Both bounds from the moments of r₁₂: masses 4/3 and 1 with the repulsion 1/(4r)

In the 3D continuum, two particles around a fixed centre have, in scaled units,
H = 3p₁²/8 + p₂²/2 − 1/r₁ − 1/r₂ + V, with V = 1/(4r₁₂).
Bound the lowest energy E.

Final and intermediate bounds are rounded outwards (lower ones down, upper ones up), with their terms rounded in the safe direction and Δ down. Gaps come from the printed bounds.

1. The bare state. Without V the ground state is φ = exp(−4r₁/3 − r₂), at −7/6, and the next level is 3/8 higher. That alone gives E ≥ −1.1667. Convolving the two clouds gives u = r₁₂ the density −(18432u/343 − 1024u²/49)e^(−2u) + (18432u/343 + 768u²/49)e^(−8u/3), so
⟨1/u⟩ = 244/343, ⟨u⟩ = 5295/2744, ⟨u²⟩ = 75/16, ⟨u³⟩ ≈ 13.6750, ⟨u⁴⟩ = 23805/512, ⟨u⁵⟩ ≈ 180.395.

2. Lower bounds. For any f(u), write ⟨f⟩φ as fφ plus a part orthogonal to φ. A state's overlap with the first is limited by its ⟨V⟩, and with the second by its excitation energy, through Cauchy–Schwarz. So E ≥ −7/6 + Δ whenever 0 < Δ < 3/8 and ⟨f⟩²/Δ ≥ ⟨f²/V⟩ + Var f/(3/8 − Δ).
f = 1 is Bazley's choice: ⟨1/V⟩ ≤ 7.7187 allows Δ = 0.1295, so E ≥ −1.0372.
f = 1 − 0.17u: f² = 1 − 0.34u + 0.0289u², ⟨f⟩ ≥ 0.67195, ⟨f²/V⟩ ≤ 2.9245 and Var f ≤ 0.02786. As 0.67195²/0.1481 ≥ 2.9245 + 0.02786/(3/8 − 0.1481), E ≥ −1.0186.
f = 1 − 0.3u + 0.03u²: f² = 1 − 0.6u + 0.15u² − 0.018u³ + 0.0009u⁴, ⟨f⟩ ≥ 0.56172, ⟨f²/V⟩ ≤ 1.9756 and Var f ≤ 0.02549. As 0.56172²/0.1510 ≥ 1.9756 + 0.02549/(3/8 − 0.1510), E ≥ −1.0157.

3. Upper bounds. The trial state g(u)φ lies ⟨(7/8)g′² + Vg²⟩/⟨g²⟩ above −7/6.
g = 1: E ≤ −7/6 + 0.17785 ≤ −0.9888.
g = 1 + 0.13u: g² = 1 + 0.26u + 0.0169u² and g′² = 0.0169, so E ≤ −7/6 + (0.01479 + 0.25100)/1.5809 ≤ −0.9985.
A quadratic term would gain less than 0.0003 (uncertified).

Result: −1.0157 ≤ E ≤ −0.9985. Relative to the trial energy's rise above step 1, 0.1682, the gaps are 23.0% (constant f), 12.0% (linear f) and 10.2% (quadratic f). A large basis gives −1.0004 (uncertified), 0.0153 above the lower bound and 0.0019 below the upper.